Free energy of the spin-½ transverse-field Ising ferromagnet on the hyperhoneycomb lattice at T = 3/2

The infinite hyperhoneycomb lattice has sites A, B, C and D in each cell (x,y,z). The bonds are A–B, A–B(0,−1,0), A–D(0,0,−1), B–C, C–D, C–D(−1,0,0) and their translates, where a bare letter means cell 0. Each site has Pauli matrices X, Y, Z, and H is the sum of −XᵢXⱼ over bonds and −2 Zᵢ over sites. Bound f = −T ln tr e^(−H/T) per site.

Bounds are rounded outwards (lower ones down, upper ones up). Gaps and their scale Δ come from the printed numbers, and Δ is rounded up.

Cover the lattice with copies of a tile of N sites. The product of their Gibbs states gives Nf ≤ −T ln tr e^(−H_tile/T) + ⟨cut bonds⟩ (Gibbs–Bogoliubov). For a lower bound, put bonds related by H's symmetries in one class, and divide each coupling in the tile by the share of its class that the tiles keep. H is then the mean of that tiling's symmetric images, and as f is concave in H, Nf is at least the scaled tile's free energy.

The tile 1 = A, 2 = B, 3 = C, 4 = D has these levels.
even number of ↓: the characteristic polynomial has the factor E⁶ − 75E⁴ + 339E² − 9, and the levels are −8.377, −2.191, −1, −0.163, 0.163, 1, 2.191, 8.377
odd number of ↓: −5.866, −4.702, −3.511, −2.674, 2.674, 3.511, 4.702, 5.866
With them unrounded, the trace is e^(5.585) + e^(3.91) + e^(3.13) + e^(2.34) + e^(1.78) + … ≈ 364.9, and the cut bonds average zero, so f ≤ −2.2123. Scaling 1–2, 2–3, 3–4 by 2 makes the trace e^(6.345) + e^(5.42) + e^(3.68) + e^(2.75) + e^(2.26) + … ≈ 870.6, so f ≥ −2.5385.

These are the bounds from the most compact tiles found, with times that leave out that search.
N | bonds kept | f ≥ | f ≤ | time
4 | 3 of 6 | −2.5385 | −2.2123 | <0.01 s
8 | 7 of 12 | −2.4909 | −2.2320 | 0.03 s

Now order the sites by z, then y, then x, then letter. Give each a shield, a few earlier sites, and let h be its bonds to earlier sites plus its field. By strong subadditivity, f is at least the mean over sites of ⟨h⟩ − T[S(site and shield) − S(shield)]. Each term alone is at least −T ln λmax(R), where R is e^(−h/T) traced over the site.
A has the earlier neighbours B(0,−1,0), D(0,0,−1), and R has eigenvalues 4.057 (×2), 6.742 (×2). Its shield then grows by D(−1,0,0), D(0,1,−1).
B has the earlier neighbour A, and R = 4.665. Its shield then grows by D(−1,0,0), D(0,1,−1), D(0,2,−1).
C has the earlier neighbours B, D(−1,0,0), and R has eigenvalues 4.057 (×2), 6.742 (×2). Its shield then grows by D(0,−1,0), D(1,1,−1).
D has the earlier neighbour C, and R = 4.665. Its shield then grows by D(0,−1,0), D(1,1,−1), B(1,−1,0).
So −(3/8) ln(6.742 × 4.665 × 6.742 × 4.665) gives f ≥ −2.59. The Markov entropy decomposition instead minimizes that mean over density matrices that agree wherever their images under H's symmetries overlap, with shields grown to k sites. Its gap to the best tiling's f ≤ −2.2320 is given relative to Δ = 1.31, the most that the best lower bound lets f lie below −T ln 2.
k | unknown averages | f ≥ | gap/Δ | time
1 | 17 | −2.4162 | 14% | 0.1 s
2 | 40 | −2.3858 | 12% | 0.1 s
3 | 226 | −2.3617 | 9.9% | 0.4 s
4 | 949 | −2.3477 | 8.8% | 4 s

These are some uncertified averages in the density matrices that attain those bounds, with a dash where none of them holds the sites.
average | k = 1 | k = 2 | k = 4
⟨XX⟩ on A, B | 0.449 | 0.428 | 0.368
⟨XX⟩ on A, D(0,0,−1) | 0.457 | 0.437 | 0.365
⟨Z⟩ on A | 0.692 | 0.708 | 0.737
⟨XX⟩ on B(0,−1,0), D(0,0,−1) | 0.579 | 0.405 | 0.209
⟨XX⟩ on A, D(−1,0,0) | – | 0.563 | 0.175
⟨XX⟩ on D, D(0,−1,0) | – | 0 | 0.134
⟨XX⟩ on C, D(0,−1,0) | – | 0 | 0.185

With translations as the only lattice symmetry, k = 3 gives −2.3681. For comparison, the high-temperature series −T ln 2 − (11/4)T⁻¹ + (83/24)T⁻³ is no bound. It is set beside the bounds on f here.
T | k = 3 ≥ | tiles ≤ | series
6 | −4.605 | −4.553 | −4.601
3 | −2.904 | −2.812 | −2.868
3/2 | −2.362 | −2.232 | −1.848
3/4 | −2.274 | −2.120 | 4.011
3/8 | −2.287 | −2.111 | 57.987